The scattering parameter of the finite-range potential r(1 − r)² in two dimensions, |m| = 1, bounded by its Born series

In the continuum in two dimensions, H = −∇² + g v(r) (ħ = 1, mass ½), with v(r) = r(1 − r)² for r < 1 and v = 0 beyond. At zero energy and |m| = 1 the radial function R approaches r − a/r. How tightly do N Born terms confine a at g = 120 and g = −82, and what changes with |m| = 2?

Bounds are rounded outwards (lower ones down, upper ones up), as is the limit on the eigenvalues x, but coefficients in formulas go to the nearest. Percentages, except shares of μ, come from the printed numbers.

Expand R/r = Σ(−g)ⁿfₙ from the free solution f₀ = 1. Later orders are bounded and solve −fₙ₊₁″ − 3fₙ₊₁′/r = v fₙ with fₙ₊₁′(1) = −2fₙ₊₁(1). Then a = m₀g − m₁g² + m₂g³ − …, with mₙ = fₙ₊₁(1).

v f₀ = r − 2r² + r³
f₁ = 1/60 − r³/15 + r⁴/12 − r⁵/35
m₀ = 1/210 ≈ 0.004761905
v f₁ = r/60 − r²/30 + r³/60 − r⁴/15 + 13r⁵/60 − 11r⁶/42 + 59r⁷/420 − r⁸/35
f₂ = 31/151200 − r³/900 + r⁴/720 − r⁵/2100 + r⁶/720 − 13r⁷/3780 + 11r⁸/3360 − 59r⁹/41580 + r¹⁰/4200
m₁ = 41/831600 ≈ 0.00004930255
m₂ = 42083/77189112000, m₃ ≈ 6.094005×10⁻⁹, m₄ ≈ 6.825579×10⁻¹¹, m₅ ≈ 7.648079×10⁻¹³, m₆ ≈ 8.570399×10⁻¹⁵

These are moments of a positive measure μ on the eigenvalues x of the Birman–Schwinger kernel K = √v (−∇²)⁻¹ √v, and a = ∫ g dμ/(1 + gx). Here Tr K = 1/60 ≈ 0.016667 and Tr K² = 1/7560 ≈ 0.00013228, which exceeds each x², so 0 < x < 1/86. For g > −86, Jensen's inequality for dμ shows that (g/210)/(1 + 41g/3960) is below a for repulsion and above it for attraction. For x dμ it gives a ≤ g/210 − (41g²/831600)/(1 + 42083g/3805620). For (1 − 86x)dμ, whose mean is (m₁ − 86m₂)/(m₀ − 86m₁) ≈ 0.00462920, it gives a ≥ 0.000867079g/(1 + 0.00462920g) + 0.00389483g/(1 + g/86). With m₀m₂ − m₁² ≈ 1.6542×10⁻¹⁰, m₀m₃ − m₁m₂ ≈ 2.1396×10⁻¹² and m₁m₃ − m₂² ≈ 3.2140×10⁻¹⁵, the two-point Gauss rule sharpens the first formula to (g/210 + 0.0000122915g²)/(1 + 0.0129348g + 0.0000194298g²). Decimals are shown rounded, while these formulas, the Born sums and the bounds use unrounded ones. The tables use such rules for N moments, fixing nodes at the ends of the range as needed (Radau, Lobatto), and gaps are relative to a as found by direct integration.

At g = 120 the series diverges, its radius being below m₀/m₁ ≈ 96.59:
N | Born sum | lower | upper | gap
1 | 0.5714 | 0.238 | 0.572 | 126%
2 | −0.1385 | 0.2548 | 0.276 | 8.0%
3 | 0.8036 | 0.2620 | 0.2664 | 1.7%
4 | −0.4601 | 0.264278 | 0.26515 | 0.33%
5 | 1.238 | 0.264310 | 0.2643515 | 0.016%
6 | −1.045 | 0.26434584 | 0.2643490 | 0.0012%
Direct integration (uncertified) gives 0.26434598, so the upper bound has 92% of the slack at N = 4.

At g = −82 the sector has no bound state, since 82 < 86:
N | Born sum | lower | upper | gap
1 | −0.3905 | −8.40 | −0.39 | 181%
2 | −0.7220 | −7.52 | −2.58 | 112%
3 | −1.023 | −6.99 | −3.94 | 69%
4 | −1.298 | −6.35 | −4.397 | 44%
5 | −1.551 | −4.75 | −4.4169 | 7.5%
6 | −1.784 | −4.443 | −4.418241 | 0.56%
7 | −1.997 | −4.41878 | −4.41826707 | 0.012%
Direct integration (uncertified) gives −4.41826791, so the four-term sum misses by 71% and the Gauss rule by 0.48%.

With |m| = 2, R approaches r² − a/r², R/r² = Σ(−g)ⁿfₙ, f₀ = 1 and −fₙ₊₁″ − 5fₙ₊₁′/r = v fₙ with fₙ₊₁′(1) = −4fₙ₊₁(1):
v f₀ = r − 2r² + r³
f₁ = 1/120 − r³/21 + r⁴/16 − r⁵/45
m₀ = 1/1008 ≈ 0.0009920635
v f₁ = r/120 − r²/60 + r³/120 − r⁴/21 + 53r⁵/336 − 491r⁶/2520 + 77r⁷/720 − r⁸/45
f₂ = 1147/25401600 − r³/2520 + r⁴/1920 − r⁵/5400 + r⁶/1260 − 53r⁷/25872 + 491r⁸/241920 − 77r⁹/84240 + r¹⁰/6300
m₁ = 29/8648640 ≈ 3.353128×10⁻⁶
m₂ ≈ 1.338836×10⁻⁸, m₃ ≈ 5.573647×10⁻¹¹
Now Tr K = 1/120 ≈ 0.0083333 and Tr K² = 53/2540160 ≈ 0.000020865, so 0 < x < 1/218. For g > −218, 0.000409716g/(1 + 0.00166410g) + 0.000582348g/(1 + g/218) ≤ a ≤ g/1008 − (29g²/8648640)/(1 + 0.00399280g). At g = 120 that is 0.08605 ≤ a ≤ 0.08641, around the integrated 0.0862179, a gap of 0.42% instead of 1.7%. The Gauss rule (g/1008 + 1.70844×10⁻⁶ g²)/(1 + 0.00510206g + 3.74926×10⁻⁶ g²) gives a ≥ 0.0862117. Numerically, the largest x is 1/235.9 instead of 1/89.24, and its share of μ 73% instead of 91%.